# A lower bound from local energies: one Be–C σ bond and four empty orbitals of BeC²⁺ at 1.65 Å

BeC²⁺, with its nuclei 1.65 Å apart along z. We keep 2 electrons in 6 atom-centred combinations of RHF/cc-pVDZ orbitals, and freeze the other 6. They are 1 = sp(Be→C), 2 = sp(C→Be), 3 = px(C), 4 = py(C), 5 = px(Be), 6 = py(Be). Only the Coulomb integrals (pp|qq) and the larger exchange integrals (pq|pq) are kept, and the mean field of the others is included in h.

H = Σ h_pq E_pq + ½ Σ (pq|rs) (E_pq E_rs − δ_qr E_ps), where E_pq = a†_p↑ a_q↑ + a†_p↓ a_q↓. It is defined by these rounded integrals, in units of 10 millihartree, with h_pq = h_qp and (pq|rs) = (qp|rs) = (rs|pq). Any others are zero.
h11 = −121, h22 = −183, h33 = −148, h44 = −148, h55 = −105, h66 = −105, h12 = −37, h35 = −10, h46 = −10
(11|11) = 42, (11|22) = 41, (11|33) = 33, (11|44) = 33, (11|55) = 35, (11|66) = 35, (22|22) = 83, (22|33) = 61, (22|44) = 61, (22|55) = 30, (22|66) = 30, (33|33) = 63, (33|44) = 57, (33|55) = 25, (33|66) = 25, (44|44) = 63, (44|55) = 25, (44|66) = 25, (55|55) = 37, (55|66) = 33, (66|66) = 37
(15|15) = 5, (16|16) = 5, (23|23) = 7, (24|24) = 7, (34|34) = 3

Proved bounds are rounded outwards, and the gaps between them come from the printed numbers. Means, estimates and other approximate numbers below are rounded one at a time, so a list of them can miss its exact total in the last digit, and one that shows as zero may just be small. The bounds and gains that are used to compare choices come from unrounded coefficients, so a proof with rounded ones can differ from them. Choices that are combined are tuned again together, so their gains do not simply add.

The aim is to bound the lowest energy E with one up and one down electron from below, using only a guess at the sizes of the ground state's amplitudes.

## A trial state

For an upper bound use a Gutzwiller state ψ. Start from the determinant with these molecular orbitals, given as unnormalized combinations of orbitals 1 to 6:
two electrons in (3, 5, 0, 0, 0, 0)
Expand it in occupations of the original orbitals, and multiply each term by g_p for every doubly occupied p, with g = (0.9, 0.9, 1, 1, 1, 1).
Let z1 be the number of electrons in orbital 1 minus one, m1 its up electrons minus its down electrons, and so on. Summing exactly over the determinants of ψ gives, after rounding,
⟨z⟩ ≈ (−0.43, 0.43, −1.00, −1.00, −1.00, −1.00)
⟨z²⟩ ≈ (0.56, 0.56, 1.00, 1.00, 1.00, 1.00)
The off-diagonal elements of h contribute −66.478 to its energy and the rest of H −268.863, both rounded up, so E ≤ −335.34.

## One square for each pair of determinants

Choose any positive number u_I for each determinant I. If H connects I and J by the element t, take the vector v = u_J |I⟩ ± u_I |J⟩, with the sign of t. The nonnegative operator |t| v v†/(u_I u_J) has that same element, and has |t| u_J/u_I and |t| u_I/u_J on its diagonal. Subtracting one of these for every such pair leaves a diagonal operator, with the values
e_I = H_II − Σ_J |H_IJ| u_J/u_I, summed over J ≠ I.
So E is at least the lowest of these local energies, which is Barta's inequality. The off-diagonal elements of H are the h_pq, for an electron that moves between p and q, and the exchange integrals (pq|pq), for two opposite spins that change places or a pair that moves. Measure the local energies from −283, the lowest H_II, and write a determinant by what each orbital holds.

Taking every u = 1 gives Gershgorin's bound.

The lowest local energies are those of these determinants, and of any with the same sum:
|020000⟩: 0 − 2·37 − 2·7 = −88
|0↑0↓00⟩: 13 − 37 − 10 − 7 = −41
|↑↓0000⟩: 20 − 2·37 = −54
So E ≥ −283 − 88 = −371. The mean local energy, weighted by u², is about 11.53.
That mean is the energy of u itself when the signs are ignored, so no choice of u can give a bound above it.

## Improving the guess

Raising u for a determinant raises its own local energy and lowers its neighbours'. So u should grow where the local energy is lowest. Take u to be a product of factors g^f, like a Jastrow factor, where each f is a simple function of the occupations. These are the families to try:
- each orbital's charge: z1, z2, z3, z4, z5, z6
- Gutzwiller factors: z1², z2², z3², z4², z5², z6²
- spins across the strong hops: m1 m2
- charges across the strong hops: z1 z2
- both ends of a strong hop charged: z1² z2²
- other pairs of charges: z1 z3, z1 z5, z1 z6, z2 z3, z2 z4, z3 z4
- other coupled spins: m1 m5, m1 m6, m2 m3, m2 m4, m3 m4, m3 m5, m4 m6
A family is promising if it accounts for much of the variation in the local energy. So each round shows the share of its variance, weighted by u², that a least-squares fit gains from the family. But the bound depends only on the lowest local energies, so a family helps only if it tells those determinants from their neighbours. The last column is the lowest local energy with that family added, when all the g are tuned to make it highest (computed, not proved). We take the best by that column, for up to four rounds. After each choice we tune the g with a preference for values near 1, round them, and then adjust them in steps of 0.01 to raise the bound. That preference, as well as the rounding, can leave the bound below the value in the table.

## Round 1

| family | share of the variance | lowest local energy |
| --- | --- | --- |
| each orbital's charge | 97% | −56.9 |
| Gutzwiller factors | 66% | −72.9 |
| spins across the strong hops | 14% | −72.9 |
| charges across the strong hops | 49% | −70.2 |
| both ends of a strong hop charged | 29% | −72.9 |
| other pairs of charges | 82% | −57.0 |
| other coupled spins | 26% | −88.0 |

Take each orbital's charge. Tuning, rounding and adjusting the g gives
u = 1.51^(z1) · 2.01^(z2) · 0.62^(z3) · 0.62^(z4) · 0.93^(z5) · 0.93^(z6)

The lowest local energies are those of these determinants, and of any with the same sum, where the ratios are shown rounded:
|020000⟩: 0 − 74·0.7512 − 14·0.0951 ≈ −56.92
|↑↓0000⟩: 20 − 37·1.3311 − 37·0.7512 ≈ −57.05
|000200⟩: 50 − 7·10.51 − 20·1.50 − 3·1.00 ≈ −56.57
So E ≥ −283 − 57.05 = −340.05. The mean local energy, weighted by u², is about −24.66.

## Round 2

| family | share of the variance | lowest local energy |
| --- | --- | --- |
| Gutzwiller factors | 6% | −52.9 |
| spins across the strong hops | 3% | −53.0 |
| charges across the strong hops | 3% | −53.0 |
| both ends of a strong hop charged | 4% | −53.0 |
| other pairs of charges | 1% | −56.9 |
| other coupled spins | 1% | −56.9 |

Take Gutzwiller factors. Tuning, rounding and adjusting the g gives
u = 1.59^(z1) · 2.55^(z2) · 0.74^(z3) · 0.74^(z4) · 0.67^(z5) · 0.67^(z6) · 0.94^(z1²) · 0.94^(z2²) · 1.09^(z3²) · 1.09^(z4²) · 1.09^(z5²) · 1.09^(z6²)

The lowest local energies are those of these determinants, and of any with the same sum, where the ratios are shown rounded:
|020000⟩: 0 − 74·0.70567 − 14·0.08421 ≈ −53.40
|↑↓0000⟩: 20 − 37·1.417 − 37·0.551 ≈ −52.82
|200000⟩: 83 − 74·1.815 − 10·0.178 ≈ −53.09
So E ≥ −283 − 53.4 = −336.4. The mean local energy, weighted by u², is about −40.91.

## Round 3

| family | share of the variance | lowest local energy |
| --- | --- | --- |
| spins across the strong hops | 0% | −52.9 |
| charges across the strong hops | 0% | −52.9 |
| both ends of a strong hop charged | 0% | −52.9 |
| other pairs of charges | 2% | −52.9 |
| other coupled spins | 2% | −52.9 |

None of these beats the previous table's best by more than 2 millihartree, so stop.

## Where the slack is

The bound is about 1.06 below the upper bound. In ψ the squares account for 0.78 of that, and local energies above the lowest for 0.28. A perfect u would give about −335.93 (computed, not proved), which is the lowest energy if every off-diagonal element of H is made negative. The rest of the way to E is the price of ignoring the signs, which can't all be favourable around every loop of moves.

## Result

So −336.40 ≤ E ≤ −335.34 is proved for this Hamiltonian. The window is 1.06 wide (about 11 millihartree). Diagonalizing in floating point gives E ≈ −335.90, which isn't part of the proof.

# The same method for one Be–C σ bond and four empty orbitals of BeC²⁺ at 2.15 Å

BeC²⁺, with its nuclei 2.15 Å apart along z. We keep 2 electrons in 6 atom-centred combinations of RHF/cc-pVDZ orbitals, and freeze the other 6. They are 1 = sp(Be→C), 2 = sp(C→Be), 3 = px(C), 4 = py(C), 5 = px(Be), 6 = py(Be). Only the Coulomb integrals (pp|qq) and the larger exchange integrals (pq|pq) are kept, and the mean field of the others is included in h.

H = Σ h_pq E_pq + ½ Σ (pq|rs) (E_pq E_rs − δ_qr E_ps), where E_pq = a†_p↑ a_q↑ + a†_p↓ a_q↓. It is defined by these rounded integrals, in units of 10 millihartree, with h_pq = h_qp and (pq|rs) = (qp|rs) = (rs|pq). Any others are zero.
h11 = −121, h22 = −157, h33 = −139, h44 = −139, h55 = −97, h66 = −97, h12 = −19, h35 = −5, h46 = −5
(11|11) = 46, (11|22) = 35, (11|33) = 29, (11|44) = 29, (11|55) = 36, (11|66) = 36, (22|22) = 74, (22|33) = 58, (22|44) = 58, (22|55) = 25, (22|66) = 25, (33|33) = 62, (33|44) = 55, (33|55) = 21, (33|66) = 21, (44|44) = 62, (44|55) = 21, (44|66) = 21, (55|55) = 37, (55|66) = 33, (66|66) = 37
(15|15) = 6, (16|16) = 6, (23|23) = 5, (24|24) = 5, (34|34) = 3

The aim is to bound the lowest energy E with one up and one down electron from below, using only a guess at the sizes of the ground state's amplitudes.

## A trial state

For an upper bound use a Gutzwiller state ψ. Start from the determinant with these molecular orbitals, given as unnormalized combinations of orbitals 1 to 6:
two electrons in (13, 20, 0, 0, 0, 0)
Expand it in occupations of the original orbitals, and multiply each term by g_p for every doubly occupied p, with g = (0.75, 0.75, 1, 1, 1, 1).
Summing exactly over the determinants of ψ gives, after rounding,
⟨z⟩ ≈ (−0.31, 0.31, −1.00, −1.00, −1.00, −1.00)
⟨z²⟩ ≈ (0.44, 0.44, 1.00, 1.00, 1.00, 1.00)
The off-diagonal elements of h contribute −34.95 to its energy and the rest of H −238.75, both rounded up, so E ≤ −273.70.

## One square for each pair of determinants

The off-diagonal elements of H are the h_pq, for an electron that moves between p and q, and the exchange integrals (pq|pq), for two opposite spins that change places or a pair that moves. Measure the local energies from −243, the lowest H_II, and write a determinant by what each orbital holds.

Taking every u = 1 gives Gershgorin's bound.

The lowest local energies are those of these determinants, and of any with the same sum:
|↑↓0000⟩: 0 − 2·19 = −38
|020000⟩: 3 − 2·19 − 2·5 = −45
|0↑0↓00⟩: 5 − 19 − 2·5 = −24
So E ≥ −243 − 45 = −288. The mean local energy, weighted by u², is about 7.67.

## Improving the guess

Take u to be a product of factors g^f, like a Jastrow factor, where each f is a simple function of the occupations. These are the families to try:
- each orbital's charge: z1, z2, z3, z4, z5, z6
- Gutzwiller factors: z1², z2², z3², z4², z5², z6²
- spins across the strong hops: m1 m2
- charges across the strong hops: z1 z2
- both ends of a strong hop charged: z1² z2²
- other pairs of charges: z1 z5, z1 z6, z2 z3, z2 z4, z3 z4, z5 z6
- other coupled spins: m1 m5, m1 m6, m2 m3, m2 m4, m3 m4, m3 m5, m4 m6
The last column is the lowest local energy with that family added, when all the g are tuned to make it highest (computed, not proved).

## Round 1

| family | share of the variance | lowest local energy |
| --- | --- | --- |
| each orbital's charge | 91% | −38.0 |
| Gutzwiller factors | 63% | −41.7 |
| spins across the strong hops | 13% | −41.7 |
| charges across the strong hops | 39% | −40.9 |
| both ends of a strong hop charged | 25% | −41.7 |
| other pairs of charges | 83% | −38.0 |
| other coupled spins | 20% | −45.0 |

Take each orbital's charge. Tuning, rounding and adjusting the g gives
u = 1.25^(z1) · 1.28^(z2) · 0.79^(z3) · 0.8^(z4)

The lowest local energies are those of these determinants, and of any with the same sum, where the ratios are shown rounded:
|↑↓0000⟩: 0 − 19·1.0240 − 19·0.9766 ≈ −38.01
|020000⟩: 3 − 38·0.9766 − 5·0.3906 − 5·0.3809 ≈ −37.97
|0↑↓000⟩: 5 − 19·0.9766 − 5·1.2658 − 5·1.0000 ≈ −24.88
So E ≥ −243 − 38.02 = −281.02. The mean local energy, weighted by u², is about 1.58.

## Round 2

| family | share of the variance | lowest local energy |
| --- | --- | --- |
| Gutzwiller factors | 3% | −31.1 |
| spins across the strong hops | 1% | −31.1 |
| charges across the strong hops | 1% | −31.1 |
| both ends of a strong hop charged | 2% | −31.1 |
| other pairs of charges | 3% | −38.0 |
| other coupled spins | 2% | −38.0 |

Take Gutzwiller factors. Tuning, rounding and adjusting the g gives
u = 1.58^(z1) · 2.39^(z2) · 0.78^(z3) · 0.78^(z4) · 0.66^(z5) · 0.66^(z6) · 0.87^(z1²) · 0.87^(z2²) · 1.05^(z3²) · 1.05^(z4²) · 1.05^(z5²) · 1.05^(z6²)

The lowest local energies are those of these determinants, and of any with the same sum, where the ratios are shown rounded:
|↑↓0000⟩: 0 − 19·1.1449 − 19·0.5004 ≈ −31.26
|020000⟩: 3 − 38·0.8734 − 10·0.1065 ≈ −31.25
|200000⟩: 47 − 38·2.00 − 12·0.17 ≈ −31.04
So E ≥ −243 − 31.27 = −274.27. The mean local energy, weighted by u², is about −23.21.

## Round 3

| family | share of the variance | lowest local energy |
| --- | --- | --- |
| spins across the strong hops | 0% | −31.1 |
| charges across the strong hops | 0% | −31.1 |
| both ends of a strong hop charged | 0% | −31.1 |
| other pairs of charges | 7% | −31.1 |
| other coupled spins | 7% | −31.1 |

None of these beats the previous table's best by more than 2 millihartree, so stop.

## Where the slack is

The bound is about 0.57 below the upper bound. In ψ the squares account for 0.54 of that, and local energies above the lowest for 0.03. A perfect u would give about −274.09 (computed, not proved), which is the lowest energy if every off-diagonal element of H is made negative. The rest of the way to E is the price of ignoring the signs, which can't all be favourable around every loop of moves.

## Result

So −274.27 ≤ E ≤ −273.70 is proved for this Hamiltonian. The window is 0.57 wide (about 5.7 millihartree). Diagonalizing in floating point gives E ≈ −274.06, which isn't part of the proof.

# The same method for 5 electrons in 4 orbitals of CH₂=CHCH₂···Cl···H with Cl 2.98 Å from C2 and 1.43 Å from H10

The reacting complex CH₂=CHCH₂···Cl···H, with Cl 2.98 Å from C2 and 1.43 Å from H10, in a straight line. We keep 5 electrons in 4 atom-centred combinations of ROHF/6-31G* orbitals of the doublet, and freeze the other 36. They are 1 = sp(Cl→H10), 2 = s(H10), 3 = p(Cl), 4 = sp(C2). Only the Coulomb integrals (pp|qq) and the larger exchange integrals (pq|pq) are kept, and the mean field of the others is included in h. Off-diagonal elements of h that are smaller than 30 millihartree are dropped.

H = Σ h_pq E_pq + ½ Σ (pq|rs) (E_pq E_rs − δ_qr E_ps), where E_pq = a†_p↑ a_q↑ + a†_p↓ a_q↓. It is defined by these rounded integrals, in units of 10 millihartree, with h_pq = h_qp and (pq|rs) = (qp|rs) = (rs|pq). Any others are zero.
h11 = −220, h22 = −170, h33 = −201, h44 = −110, h12 = −27, h14 = 5
(11|11) = 65, (11|22) = 41, (11|33) = 50, (11|44) = 19, (22|22) = 76, (22|33) = 31, (22|44) = 13, (33|33) = 52, (33|44) = 19, (44|44) = 55
(13|13) = 4

The aim is to bound the lowest energy E with three up and two down electrons from below, using only a guess at the sizes of the ground state's amplitudes.

## A trial state

For an upper bound use a Gutzwiller state ψ. Start from the determinant with these molecular orbitals, given as unnormalized combinations of orbitals 1 to 4:
two electrons in each of (10, 10, 0, −1) and (0, 0, 1, 0)
one up electron in (0, 1, 0, 10)
Expand it in occupations of the original orbitals, and multiply each term by g_p for every doubly occupied p, with g = (1, 0.6, 1, 0.7).
Summing exactly over the determinants of ψ gives, after rounding,
⟨z⟩ ≈ (0.19, −0.19, 1.00, 0.00)
⟨z²⟩ ≈ (0.41, 0.40, 1.00, 0.01)
The off-diagonal elements of h contribute −52.10 to its energy and the rest of H −571.76, both rounded up, so E ≤ −623.86.

## One square for each pair of determinants

The off-diagonal elements of H are the h_pq, for an electron that moves between p and q, and the exchange integrals (pq|pq), for two opposite spins that change places or a pair that moves. Measure the local energies from −581, the lowest H_II, and write a determinant by what each orbital holds.

Taking every u = 1 gives Gershgorin's bound.

The lowest local energies are those of these determinants, and of any with the same sum:
|↓↑2↑⟩: 0 − 2·27 − 2·5 = −64
|↑↓2↑⟩: 0 − 2·27 = −54
|202↑⟩: 14 − 2·27 − 5 = −45
So E ≥ −581 − 64 = −645. The mean local energy, weighted by u², is about 1.50.

## Improving the guess

Take u to be a product of factors g^f, like a Jastrow factor, where each f is a simple function of the occupations. These are the families to try:
- each orbital's charge: z1, z2, z3, z4
- Gutzwiller factors: z1², z2², z3², z4²
- each orbital's spin: m1, m2, m3, m4
- spins across the strong hops: m1 m2
- charges across the strong hops: z1 z2
- both ends of a strong hop charged: z1² z2²
- other pairs of charges: z1 z3, z1 z4, z2 z3, z3 z4
- other coupled spins: m1 m3, m1 m4
The last column is the lowest local energy with that family added, when all the g are tuned to make it highest (computed, not proved).

## Round 1

| family | share of the variance | lowest local energy |
| --- | --- | --- |
| each orbital's charge | 44% | −64.0 |
| Gutzwiller factors | 51% | −48.7 |
| each orbital's spin | 12% | −54.9 |
| spins across the strong hops | 20% | −54.5 |
| charges across the strong hops | 11% | −55.7 |
| both ends of a strong hop charged | 4% | −55.7 |
| other pairs of charges | 43% | −58.4 |
| other coupled spins | 2% | −58.8 |

Take Gutzwiller factors. Tuning, rounding and adjusting the g gives
u = 1.18^(z1²) · 0.74^(z2²) · 0.16^(z4²)

The lowest local energies are those of these determinants, and of any with the same sum, where the ratios are shown rounded:
|↓↑2↑⟩: 0 − 54·0.8732 − 10·0.1888 ≈ −49.04
|202↑⟩: 14 − 54·1.1452 − 5·0.1356 ≈ −48.52
|2↑20⟩: 22 − 10·5.297 − 27·0.627 ≈ −47.90
So E ≥ −581 − 49.05 = −630.05. The mean local energy, weighted by u², is about −15.51.

## Round 2

| family | share of the variance | lowest local energy |
| --- | --- | --- |
| each orbital's charge | 61% | −43.9 |
| each orbital's spin | 9% | −48.0 |
| spins across the strong hops | 20% | −48.4 |
| charges across the strong hops | 55% | −48.7 |
| both ends of a strong hop charged | 0% | −48.7 |
| other pairs of charges | 62% | −43.6 |
| other coupled spins | 3% | −48.2 |

Take other pairs of charges. Tuning, rounding and adjusting the g gives
u = 1.12^(z1²) · 0.69^(z2²) · 0.18^(z4²) · 1.73^(z1 z3) · 1.23^(z1 z4) · 1.42^(z2 z3) · 1.4^(z3 z4)

The lowest local energies are those of these determinants, and of any with the same sum, where the ratios are shown rounded:
|↓↑2↑⟩: 0 − 27·0.9415 − 27·0.6343 − 5·0.2025 − 5·0.1326 ≈ −44.22
|202↑⟩: 14 − 54·1.062 − 5·0.130 ≈ −44.00
|2↑20⟩: 22 − 10·4.9374 − 27·0.6220 ≈ −44.17
So E ≥ −581 − 44.23 = −625.23. The mean local energy, weighted by u², is about −20.55.

## Round 3

| family | share of the variance | lowest local energy |
| --- | --- | --- |
| each orbital's charge | 1% | −43.6 |
| each orbital's spin | 17% | −43.0 |
| spins across the strong hops | 37% | −43.4 |
| charges across the strong hops | 1% | −43.6 |
| both ends of a strong hop charged | 0% | −43.6 |
| other coupled spins | 6% | −43.2 |

Take each orbital's spin. Tuning, rounding and adjusting the g gives
u = 1.03^(z1²) · 0.75^(z2²) · 0.43^(z4²) · 1.73^(z1 z3) · 1.24^(z1 z4) · 1.41^(z2 z3) · 1.4^(z3 z4) · 0.64^(m1) · 0.65^(m2) · 2.41^(m4)

The lowest local energies are those of these determinants, and of any with the same sum, where the ratios are shown rounded:
|202↑⟩: 14 − 27·1.0715 − 27·1.0388 − 5·0.0897 ≈ −43.43
|022↑⟩: 45 − 27·1.61310 − 27·1.56385 − 4·0.50299 − 5·0.13700 ≈ −43.47
|↑↓↑2⟩: 45 − 5·9.0200 − 27·0.9729 − 27·0.6327 ≈ −43.45
So E ≥ −581 − 43.48 = −624.48. The mean local energy, weighted by u², is about −22.51.

## Round 4

| family | share of the variance | lowest local energy |
| --- | --- | --- |
| each orbital's charge | 1% | −42.9 |
| spins across the strong hops | 0% | −42.9 |
| charges across the strong hops | 1% | −42.9 |
| both ends of a strong hop charged | 0% | −42.9 |
| other coupled spins | 1% | −42.9 |

None of these beats the previous table's best by more than 2 millihartree, so stop.

## Where the slack is

The bound is about 0.62 below the upper bound. In ψ the squares account for 0.31 of that, and local energies above the lowest for 0.30. Rounding accounts for the remaining 0.01. A perfect u would give about −623.92 (computed, not proved), which is the lowest energy if every off-diagonal element of H is made negative. That is E itself, to these digits, so the fermions' signs cost nothing here.

## Result

So −624.48 ≤ E ≤ −623.86 is proved for this Hamiltonian. The window is 0.62 wide (about 6.2 millihartree). Diagonalizing in floating point gives E ≈ −623.92, which isn't part of the proof.